# Superexchange as a rigorous lower bound: 7 electrons in 5 orbitals of the radical cation of formyl chloride with its C–Cl bond stretched to 2.75 Å

CHClO⁺, the radical cation of formyl chloride (SMILES O=CCl), with its C–Cl bond stretched from 1.70 to 2.75 Å. It lies in the xy plane. Bond lengths in Å: O–C 1.16. We keep 7 electrons in 5 atom-centred combinations of ROHF/cc-pVDZ orbitals of the doublet, and freeze the other 24. They are 1 = p(O), 2 = p(C), 3 = p(Cl), 4 = pz(Cl), 5 = p′(Cl). Only the Coulomb integrals (pp|qq) and the larger exchange integrals (pq|pq) are kept, and the mean field of the others is included in h.

H = Σ h_pq E_pq + ½ Σ (pq|rs) (E_pq E_rs − δ_qr E_ps), where E_pq = a†_p↑ a_q↑ + a†_p↓ a_q↓. It is defined by these rounded integrals, in units of 10 millihartree, with h_pq = h_qp and (pq|rs) = (qp|rs) = (rs|pq). Any others are zero.
h11 = −223, h22 = −224, h33 = −291, h44 = −291, h55 = −295, h12 = −19, h15 = 2, h25 = −7
(11|11) = 85, (11|22) = 39, (11|33) = 14, (11|44) = 14, (11|55) = 15, (22|22) = 69, (22|33) = 20, (22|44) = 20, (22|55) = 22, (33|33) = 53, (33|44) = 47, (33|55) = 48, (44|44) = 53, (44|55) = 48, (55|55) = 54
(34|34) = 3, (35|35) = 3, (45|45) = 3

Proved bounds are rounded outwards, and the gaps between them come from the printed numbers. Means, estimates and other approximate numbers below are rounded one at a time, so a list of them can miss its exact total in the last digit, and one that shows as zero may just be small. The bounds and gains that are used to compare choices come from unrounded coefficients, so a proof with rounded ones can differ from them. Choices that are combined are tuned again together, so their gains do not simply add.

The aim is to bound the lowest energy E of 7 electrons from below, starting from the limit of weak hopping. Write n_p = E_pp, T_pq = E_pq + E_qp and S_p for the spin in orbital p, with numbers in place of subscripts, as in T12.

## Charges, spins and hops

An exchange integral K = (pq|pq) contributes −2K S_p·S_q − ½ K n_p n_q, and also moves a pair between the occupations (n_p, n_q) = (2, 0) and (0, 2) with the amplitude K. Adding K to the energy of each of those two makes that pair hopping a square. Dropping these squares leaves
H ≥ D − 19 T12 + 2 T15 − 7 T25 − 6 S3·S4 − 6 S3·S5 − 6 S4·S5,
where D depends only on the occupations. It is Σ h_pp n_p, plus (pp|pp) for each doubly occupied orbital, plus ((pp|qq) − ½ K) n_p n_q for each p < q, less K where they hold (2, 0) or (0, 2).

Writing the occupations of orbitals 1 to 5 in a row, D is lowest for 11221, where it is −1220. If the hops t T_pq between two singly occupied orbitals lead to occupations that are higher by Δ and Δ′, second-order perturbation theory lowers their singlet by J ≈ 2t²/Δ + 2t²/Δ′. That is Anderson's superexchange, which is an estimate and not a bound.

| hop | t | rise in D | estimated J |
| --- | --- | --- | --- |
| T12 | −19 | 16 (to 20221), 60 (to 02221) | 57.16 |
| T15 | 2 | 23 (to 21220), 80 (to 01222) | 0.45 |
| T25 | −7 | 30 (to 12220), 43 (to 10222) | 5.55 |

## A trial state

H is small enough to diagonalize numerically, so we use the ground state to choose the total spin and up to six ways to pair the spins. Start from a spin state Φ with the occupations 11221, creating the electrons in the order of their orbitals. A bracket [pq] means that the spins of p and q are ↑↓ − ↓↑, and any other lone spin is up. Then mix in the hops, with amplitudes that are tuned between 0 and twice the estimate −t/Δ, and rounded:
Φ = 10[12] − [15]
X = 0.66 E12 + 0.32 E21 − 0.08 E15 − 0.04 E51 + 0.23 E25 + 0.16 E52
ψ = (1 + X + X²/2) Φ
Summing exactly over its determinants gives, for the main couplings and hops,
⟨S1·S2⟩ ≈ −0.48
⟨T12⟩ ≈ 1.76, ⟨T25⟩ ≈ 0.36
The hops contribute −36.067 to its energy and the rest of H −1210.919, both rounded up, so E ≤ −1246.98.

## Completing the square on each hop

When orbitals p and q hold two electrons, T_pq connects only their singlet |s⟩ to |20⟩ and |02⟩, each with the amplitude √2. For any α, α′ > 0 take the vectors x = α|20⟩ + √2 t|s⟩ and y = α′|02⟩ + √2 t|s⟩. The nonnegative operator xx†/α + yy†/α′ is then that part of t T_pq, plus α|20⟩⟨20| + α′|02⟩⟨02| + J|s⟩⟨s|. When they hold one or three electrons, T_pq has the eigenvalues ±1, so t T_pq + |t| ≥ 0. Altogether,
t T_pq ≥ −F(n_p, n_q) − J |s⟩⟨s|, with J = 2t²/α + 2t²/α′,
where F(2, 0) = α, F(0, 2) = α′, F = |t| when n_p + n_q is odd, and F = 0 otherwise. On singly occupied orbitals |s⟩⟨s| = ¼ − S_p·S_q.

A larger α gives a smaller J, but it is taken from the energy of the ionic occupations, which mustn't sink below the rest. So α can be about Δ, less |t| for each other hop that the transfer leaves with an odd number of electrons, plus the spin energy that the transfer destroys. Occupations with two transfers limit the sum of two α, and at a fixed sum, Σ t²/α is least with each α in proportion to |t|. These values were tuned numerically, and each J is rounded up. To allow for rounding, the tuning for a proof keeps 1.5 millihartree to spare on all the occupations but those of Φ.

| hop | Σ of the sizes of the other hops at its ends | α | α′ | J |
| --- | --- | --- | --- | --- |
| T12 | 9 | 40 | 84 | 26.65 |
| T15 | 26 | 2.9 | 2.9 | 5.52 |
| T25 | 21 | 13 | 10 | 17.34 |

Now H is at least D − Σ F plus spin terms. These are −J/4 for each hop whose orbitals are both singly occupied, and the Heisenberg model
26.65 S1·S2 + 5.52 S1·S5 + 17.34 S2·S5 − 6 S3·S4 − 6 S3·S5 − 6 S4·S5

## Bounding the spins

In 11221 only orbitals 1, 2 and 5 have spins, so concentrate on the couplings among those, and bound each of the others by itself. Each S_p·S_q lies between −¾ and ¼, which gives about −37.13. But a spin can't satisfy all its couplings at once, so split the model into clusters and bound each whole. Three spins with the couplings a, b and c have their lowest doublet at −(a + b + c)/4 − ½ √(a² + b² + c² − ab − bc − ca), because adding (a + b + c)/4 leaves an operator whose square is constant on doublets.

- 26.65 S1·S2 + 5.52 S1·S5 + 17.34 S2·S5 has a, b, c = 26.65, 5.52, 17.34, so the lowest doublet is near −21.55 and the state with all spins up near 12.38. It is at least −21.55.

With −J/4 for each hop between lone spins, summed and rounded down, the spin terms in 11221 are at least −21.55 − 12.38 = −33.93.

## Checking the occupations

An empty or doubly occupied orbital has no spin, so it drops out of its clusters, and what is left of each is bounded in the same way, rounding down. What remains is a classical problem: to find the lowest total among the 30 ways to occupy the orbitals. The closest contenders are these.

| occupations | D − D(11221) | Σ F | spin terms, at least | total |
| --- | --- | --- | --- | --- |
| 11221 | 0 | 0 | −33.93 | −33.93 |
| 11212 and one more with the same numbers | 2 | 9 | −26.66 | −33.66 |
| 20221 | 16 | 49 | 0 | −33 |
| 20212 and one more with the same numbers | 17 | 50 | 0 | −33 |
| 02221 | 60 | 93 | 0 | −33 |

The other 23 have totals of at least −23.9. Hence E ≥ −1220 − 33.93 = −1253.93.

The lower bound is at most 6.95 below the upper bound. Evaluating each nonnegative part in ψ shows where that slack lies.

| part | slack |
| --- | --- |
| the squares for T12 | 0.05 |
| the squares for T15 | 1.17 |
| the squares for T25 | 3.73 |
| the squares for pair hopping | 0.17 |
| the bounds on the spin terms | 0.51 |
| occupations whose total isn't the lowest | 1.31 |
| rounding of the total and of the rows above | 0.01 |

## Letting α depend on the other orbitals

A transfer can cost much less once other electrons have moved, and a single α has to respect the cheapest case. The least rise in D for each of the main hops between lone spins, first from 11221 and then from any occupations with one electron at each of its ends, is: T12, 16 and 15; T15, 23 and 23; T25, 30 and −7.5.

The other orbitals' occupations commute with T_pq, so its squares may depend on them. When they differ from those in 11221, use other values β and β′ in place of α and α′. The singlet then costs 2t²/β + 2t²/β′, and any excess over J, rounded up, becomes F(1, 1).

With everything optimized again and nothing rounded, the bound would be about −1253.42 without any β. From there, using β for one hop would gain (computed, not proved): T12, 0.00; T15, 0.00; T25, 0.00. Doing it for all of these would gain 0.00. That is too little of the gap of 6.95 to be worth a second proof.

## Result

So −1253.93 ≤ E ≤ −1246.98 is proved for this Hamiltonian. The window is 6.95 wide (about 70 millihartree). Diagonalizing in floating point gives E ≈ −1247.02, which isn't part of the proof.

# The same method for the out-of-plane π electrons of formyl cyanide with its O–C2 bond stretched to 1.40 Å

Formyl cyanide (C₂HNO, SMILES O=CC#N, with its heavy atoms numbered from the left), with its O–C2 bond stretched from 1.20 to 1.40 Å. Bond lengths in Å: C3–N 1.14. We keep 4 electrons in 4 atom-centred combinations of RHF/6-31G orbitals, and freeze the other 24. They are 1 = p(O), 2 = p(C2), 3 = p(C3), 4 = p(N). Only the Coulomb integrals (pp|qq) are kept, and the mean field of the others is included in h.

H = Σ h_pq E_pq + ½ Σ (pq|rs) (E_pq E_rs − δ_qr E_ps), where E_pq = a†_p↑ a_q↑ + a†_p↓ a_q↓. It is defined by these rounded integrals, in units of 10 millihartree, with h_pq = h_qp and (pq|rs) = (qp|rs) = (rs|pq). Any others are zero.
h11 = −142, h22 = −130, h33 = −132, h44 = −122, h12 = −12, h13 = 1, h23 = −13, h24 = 3, h34 = −20
(11|11) = 80, (11|22) = 33, (11|33) = 20, (11|44) = 14, (22|22) = 63, (22|33) = 32, (22|44) = 19, (33|33) = 65, (33|44) = 38, (44|44) = 76

The aim is to bound the lowest energy E of 4 electrons from below, starting from the limit of weak hopping.

## Charges, spins and hops

H = D − 12 T12 + T13 − 13 T23 + 3 T24 − 20 T34,
where D depends only on the occupations. It is Σ h_pp n_p, plus (pp|pp) for each doubly occupied orbital, plus (pp|qq) n_p n_q for each p < q.

Writing the occupations of orbitals 1 to 4 in a row, D is lowest for 1111, where it is −370.

| hop | t | rise in D | estimated J |
| --- | --- | --- | --- |
| T12 | −12 | 18 (to 2011), 59 (to 0211) | 20.88 |
| T13 | 1 | 27 (to 2101), 78 (to 0121) | 0.10 |
| T23 | −13 | 27 (to 1201), 37 (to 1021) | 21.65 |
| T24 | 3 | 49 (to 1210), 52 (to 1012) | 0.71 |
| T34 | −20 | 36 (to 1120), 29 (to 1102) | 49.81 |

## A trial state

H is small enough to diagonalize numerically, so we use the ground state to choose the total spin and up to six ways to pair the spins. Start from a spin state Φ with the occupations 1111, creating the electrons in the order of their orbitals. A bracket [pq] means that the spins of p and q are ↑↓ − ↓↑. Then mix in the hops, with amplitudes that are tuned between 0 and twice the estimate −t/Δ, and rounded:
Φ = 10[12][34] − [13][24]
X = 0.45 E12 + 0.18 E21 − 0.07 E13 + 0.27 E23 + 0.23 E32 − 0.12 E42 + 0.4 E34 + 0.41 E43
ψ = (1 + X + X²/2) Φ
Summing exactly over its determinants gives, for the main couplings and hops,
⟨S1·S2⟩ ≈ −0.56, ⟨S2·S3⟩ ≈ −0.05, ⟨S3·S4⟩ ≈ −0.53
⟨T12⟩ ≈ 1.41, ⟨T23⟩ ≈ 0.46, ⟨T34⟩ ≈ 1.66
The hops contribute −56.01 to its energy and the rest of H −355.82, both rounded up, so E ≤ −411.83.

## Completing the square on each hop

These values were tuned numerically, and each J is rounded up.

| hop | Σ of the sizes of the other hops at its ends | α | α′ | J |
| --- | --- | --- | --- | --- |
| T12 | 17 | 26 | 49 | 16.96 |
| T13 | 45 | 8 | 13 | 0.41 |
| T23 | 36 | 35 | 23 | 24.36 |
| T24 | 45 | 41 | 24 | 1.19 |
| T34 | 17 | 53 | 51 | 30.79 |

Now H is at least D − Σ F plus spin terms. These are −J/4 for each hop whose orbitals are both singly occupied, and the Heisenberg model
16.96 S1·S2 + 0.41 S1·S3 + 24.36 S2·S3 + 1.19 S2·S4 + 30.79 S3·S4

## Bounding the spins

Each S_p·S_q lies between −¾ and ¼, which gives about −55.28. But a spin can't satisfy all its couplings at once, so split the model into clusters and bound each whole. The formula for three spins also gives the lowest singlet of four spins, with a, b, c = J12 + J34, J13 + J24, J14 + J23 in terms of their couplings. Every level of four spins that isn't a singlet appears among the four states with one spin down.

- 16.96 S1·S2 + 0.41 S1·S3 + 24.36 S2·S3 + 1.19 S2·S4 + 30.79 S3·S4 has a, b, c = 47.75, 1.6, 24.36, so the lowest singlet is near −38.41, the lowest state with one spin down near −24.95 and the state with all spins up near 18.43. It is at least −38.42.

With −J/4 for each hop between lone spins, summed and rounded down, the spin terms in 1111 are at least −38.42 − 18.43 = −56.85.

## Checking the occupations

What remains is a classical problem: to find the lowest total among the 19 ways to occupy the orbitals. The closest contenders are these.

| occupations | D − D(1111) | Σ F | spin terms, at least | total |
| --- | --- | --- | --- | --- |
| 1111 | 0 | 0 | −56.85 | −56.85 |
| 2011 | 18 | 43 | −30.8 | −55.8 |
| 1102 | 29 | 68 | −16.96 | −55.96 |
| 2020 | 47 | 102 | 0 | −55 |
| 2002 | 54 | 109 | 0 | −55 |
| 0202 | 81 | 135 | 0 | −54 |
| 0220 | 102 | 156 | 0 | −54 |

The other 12 have totals of at least −50.96. Hence E ≥ −370 − 56.85 = −426.85.

The lower bound is at most 15.02 below the upper bound.

| part | slack |
| --- | --- |
| the squares for T12 | 2.07 |
| the squares for T23 | 4.66 |
| the squares for T34 | 1.98 |
| the squares for the weaker hops | 3.25 |
| the bounds on the spin terms | 0.59 |
| occupations whose total isn't the lowest | 2.46 |
| rounding of the total and of the rows above | 0.01 |

## Letting α depend on the other orbitals

The least rise in D for each of the main hops between lone spins, first from 1111 and then from any occupations with one electron at each of its ends, is: T12, 18 and 11; T13, 27 and 2; T23, 27 and −5; T24, 49 and 24; T34, 29 and 22.

The other orbitals' occupations commute with T_pq, so its squares may depend on them. When they differ from those in 1111, use other values β and β′ in place of α and α′.

With everything optimized again and nothing rounded, the bound would be about −426.11 without any β. From there, using β for one hop would gain (computed, not proved): T12, 1.07; T13, 0.02; T23, 3.06; T24, 0.03; T34, 0.79. Doing it for all of these would gain 3.09. A hop can help with others though not alone, so start from all of them, and leave out each in turn, smallest gain first, if nine tenths of that total remains. Do it for T23.

| hop | α | α′ | J | β, β′ and F(1, 1) |
| --- | --- | --- | --- | --- |
| T12 | 22 | 63 | 17.67 | none |
| T13 | 9.1 | 9.1 | 0.44 | none |
| T23 | 44 | 54 | 13.95 | 22, 22, 16.78 |
| T24 | 27 | 27 | 1.34 | none |
| T34 | 54 | 47 | 31.84 | none |

The clusters become
- 17.67 S1·S2 + 0.44 S1·S3 + 13.95 S2·S3 + 1.34 S2·S4 + 31.84 S3·S4 has a, b, c = 49.51, 1.78, 13.95, so the lowest singlet is near −37.79, the lowest state with one spin down near −21.18 and the state with all spins up near 16.31. It is at least −37.79.

With −J/4 for each hop between lone spins, summed and rounded down, the spin terms in 1111 are at least −37.79 − 16.31 = −54.1.

| occupations | D − D(1111) | Σ F | spin terms, at least | total |
| --- | --- | --- | --- | --- |
| 1111 | 0 | 0 | −54.1 | −54.1 |
| 2011 | 18 | 39 | −31.84 | −52.84 |
| 1201 | 27 | 80 | 0 | −53 |
| 1102 | 29 | 64 | −17.68 | −52.68 |
| 1120 | 36 | 71 | −17.68 | −52.68 |
| 1021 | 37 | 90 | 0 | −53 |
| 2020 | 47 | 98 | 0 | −51 |
| 2002 | 54 | 105.1 | 0 | −51.1 |
| 0211 | 59 | 80 | −31.84 | −52.84 |
| 0220 | 102 | 153.1 | 0 | −51.1 |

The other 9 have totals of at least −51. Hence E ≥ −370 − 54.1 = −424.1.

The lower bound is at most 12.27 below the upper bound.

| part | slack |
| --- | --- |
| the squares for T12 | 2.32 |
| the squares for T23 | 3.01 |
| the squares for T34 | 2.35 |
| the squares for the weaker hops | 3.29 |
| the bounds on the spin terms | 0.02 |
| occupations whose total isn't the lowest | 1.28 |

## Result

So −424.10 ≤ E ≤ −411.83 is proved for this Hamiltonian. The window is 12.27 wide (about 123 millihartree). Diagonalizing in floating point gives E ≈ −413.55, which isn't part of the proof.

# The same method for two C–H σ bonds of propionitrile with its C2–H8 and C2–H9 bonds stretched to 2.30 Å

Propionitrile (C₃H₅N, SMILES CCC#N, with its heavy atoms numbered from the left), with its C2–H8 and C2–H9 bonds stretched from 1.09 to 2.30 Å. We keep 4 electrons in 4 atom-centred combinations of RHF/cc-pVDZ orbitals, and freeze the other 26. They are 1 = sp(C2→H8), 2 = s(H8), 3 = sp(C2→H9), 4 = s(H9). Only the Coulomb integrals (pp|qq) and the larger exchange integrals (pq|pq) are kept, and the mean field of the others is included in h.

H = Σ h_pq E_pq + ½ Σ (pq|rs) (E_pq E_rs − δ_qr E_ps), where E_pq = a†_p↑ a_q↑ + a†_p↓ a_q↓. It is defined by these rounded integrals, in millihartree, with h_pq = h_qp and (pq|rs) = (qp|rs) = (rs|pq). Any others are zero.
h11 = −1476, h22 = −1125, h33 = −1476, h44 = −1125, h12 = −89, h13 = −61, h14 = −1, h23 = −1, h24 = −4, h34 = −89
(11|11) = 629, (11|22) = 277, (11|33) = 517, (11|44) = 219, (22|22) = 603, (22|33) = 219, (22|44) = 145, (33|33) = 629, (33|44) = 277, (44|44) = 603
(13|13) = 40

The aim is to bound the lowest energy E of 4 electrons from below, starting from the limit of weak hopping.

## Charges, spins and hops

An exchange integral K = (pq|pq) contributes −2K S_p·S_q − ½ K n_p n_q, and also moves a pair between the occupations (n_p, n_q) = (2, 0) and (0, 2) with the amplitude K. Adding K to the energy of each of those two makes that pair hopping a square. Dropping these squares leaves
H ≥ D − 89 T12 − 61 T13 − T14 − T23 − 4 T24 − 89 T34 − 80 S1·S3,
where D depends only on the occupations. It is Σ h_pp n_p, plus (pp|pp) for each doubly occupied orbital, plus ((pp|qq) − ½ K) n_p n_q for each p < q, less K where they hold (2, 0) or (0, 2).

Writing the occupations of orbitals 1 to 4 in a row, D is lowest for 1111, where it is −3568.

| hop | t | rise in D | estimated J |
| --- | --- | --- | --- |
| T12 | −89 | 353 (to 2011), 325 (to 0211) | 93.6 |
| T13 | −61 | 92 (to 2101), 92 (to 0121) | 161.8 |
| T14 | −1 | 411 (to 2110), 383 (to 0112) | 0.0 |
| T23 | −1 | 383 (to 1201), 411 (to 1021) | 0.0 |
| T24 | −4 | 458 (to 1210), 458 (to 1012) | 0.1 |
| T34 | −89 | 353 (to 1120), 325 (to 1102) | 93.6 |

## A trial state

H is small enough to diagonalize numerically, so we use the ground state to choose the total spin and up to six ways to pair the spins. Start from a spin state Φ with the occupations 1111, creating the electrons in the order of their orbitals. A bracket [pq] means that the spins of p and q are ↑↓ − ↓↑. Then mix in the hops, with amplitudes that are tuned between 0 and twice the estimate −t/Δ, and rounded:
Φ = 10[12][34] − [13][24]
X = 0.24 E12 + 0.26 E21 + 0.28 E13 + 0.28 E31 + 0.24 E34 + 0.26 E43
ψ = (1 + X + X²/2) Φ
Summing exactly over its determinants gives, for the main couplings and hops,
⟨S1·S2⟩ ≈ −0.62, ⟨S1·S3⟩ ≈ 0.02, ⟨S3·S4⟩ ≈ −0.62
⟨T12⟩ ≈ 1.36, ⟨T13⟩ ≈ 0.34, ⟨T34⟩ ≈ 1.36
The hops contribute −262.65 to its energy and the rest of H −3469.05, both rounded up, so E ≤ −3731.7.

## Completing the square on each hop

These values were tuned numerically, and each J is rounded up.

| hop | Σ of the sizes of the other hops at its ends | α | α′ | J |
| --- | --- | --- | --- | --- |
| T12 | 67 | 283 | 283 | 112 |
| T13 | 180 | 117 | 117 | 127.3 |
| T14 | 243 | 105 | 105 | 0.1 |
| T23 | 243 | 105 | 105 | 0.1 |
| T24 | 180 | 7.7 | 7.7 | 8.4 |
| T34 | 67 | 283 | 283 | 112 |

Now H is at least D − Σ F plus spin terms. These are −J/4 for each hop whose orbitals are both singly occupied, and the Heisenberg model
112 S1·S2 + 47.3 S1·S3 + 0.1 S1·S4 + 0.1 S2·S3 + 8.4 S2·S4 + 112 S3·S4

## Bounding the spins

Each S_p·S_q lies between −¾ and ¼, which gives about −209.9. But a spin can't satisfy all its couplings at once, so split the model into clusters and bound each whole.

- 112 S1·S2 + 47.3 S1·S3 + 0.1 S1·S4 + 0.1 S2·S3 + 8.4 S2·S4 + 112 S3·S4 has a, b, c = 224, 55.7, 0.2, so the lowest singlet is near −170.9, the lowest state with one spin down near −73.2 and the state with all spins up near 70.0. It is at least −171.

With −J/4 for each hop between lone spins, summed and rounded down, the spin terms in 1111 are at least −171 − 90 = −261.

## Checking the occupations

What remains is a classical problem: to find the lowest total among the 19 ways to occupy the orbitals. The closest contenders are these.

| occupations | D − D(1111) | Σ F | spin terms, at least | total |
| --- | --- | --- | --- | --- |
| 1111 | 0 | 0 | −261 | −261 |
| 2101 and one more with the same numbers | 92 | 297 | −8.4 | −213.4 |
| 1102 and one more with the same numbers | 325 | 350 | −112 | −137 |
| 2002 and one more with the same numbers | 434 | 690.7 | 0 | −256.7 |

The other 12 have totals of at least −109. Hence E ≥ −3568 − 261 = −3829.

The lower bound is at most 97.3 below the upper bound.

| part | slack |
| --- | --- |
| the squares for T12 | 13.4 |
| the squares for T13 | 18.5 |
| the squares for T34 | 13.4 |
| the squares for the weaker hops | 7.5 |
| the squares for pair hopping | 2.5 |
| the bounds on the spin terms | 3.2 |
| occupations whose total isn't the lowest | 38.9 |
| rounding of the total and of the rows above | −0.1 |

## Letting α depend on the other orbitals

The least rise in D for each of the main hops between lone spins, first from 1111 and then from any occupations with one electron at each of its ends, is: T12, 325 and 81; T13, 92 and −24; T14, 383 and 255; T23, 383 and 255; T24, 458 and 342; T34, 325 and 81.

The other orbitals' occupations commute with T_pq, so its squares may depend on them. When they differ from those in 1111, use other values β and β′ in place of α and α′.

With everything optimized again and nothing rounded, the bound would be about −3827.6 without any β. From there, using β for one hop would gain (computed, not proved): T12, 44.7; T13, 28.1; T14, 0.0; T23, 0.0; T24, 3.9; T34, 44.7. Doing it for all of these would gain 53.0. A hop can help with others though not alone, so start from all of them, and leave out each in turn, smallest gain first, if nine tenths of that total remains. Do it for T12 and T34.

| hop | α | α′ | J | β, β′ and F(1, 1) |
| --- | --- | --- | --- | --- |
| T12 | 371 | 343 | 88.9 | 253, 253, 36.4 |
| T13 | 119 | 119 | 125.1 | none |
| T14 | 87 | 87 | 0.1 | none |
| T23 | 87 | 87 | 0.1 | none |
| T24 | 18 | 18 | 3.6 | none |
| T34 | 371 | 343 | 88.9 | 253, 253, 36.4 |

The clusters become
- 88.9 S1·S2 + 45.1 S1·S3 + 0.1 S1·S4 + 0.1 S2·S3 + 3.6 S2·S4 + 88.9 S3·S4 has a, b, c = 177.8, 48.7, 0.2, so the lowest singlet is near −136.2, the lowest state with one spin down near −61.2 and the state with all spins up near 56.7. It is at least −136.2.

With −J/4 for each hop between lone spins, summed and rounded down, the spin terms in 1111 are at least −136.2 − 76.7 = −212.9.

| occupations | D − D(1111) | Σ F | spin terms, at least | total |
| --- | --- | --- | --- | --- |
| 1111 | 0 | 0 | −212.9 | −212.9 |
| 2101 and one more with the same numbers | 92 | 299 | −3.6 | −210.6 |
| 1102 and one more with the same numbers | 325 | 446.4 | −89 | −210.4 |
| 2011 and one more with the same numbers | 353 | 474.4 | −89 | −210.4 |
| 2002 and one more with the same numbers | 434 | 643 | 0 | −209 |

The other 10 have totals of at least 52.8. Hence E ≥ −3568 − 212.9 = −3780.9.

The lower bound is at most 49.2 below the upper bound.

| part | slack |
| --- | --- |
| the squares for T12 | 5.4 |
| the squares for T13 | 18.2 |
| the squares for T34 | 5.4 |
| the squares for the weaker hops | 6.1 |
| the squares for pair hopping | 2.5 |
| the bounds on the spin terms | 3.0 |
| occupations whose total isn't the lowest | 8.7 |
| rounding of the total and of the rows above | −0.1 |

## Result

So −3780.9 ≤ E ≤ −3731.7 is proved for this Hamiltonian. The window is 49.2 millihartree wide. Diagonalizing in floating point gives E ≈ −3735.2, which isn't part of the proof.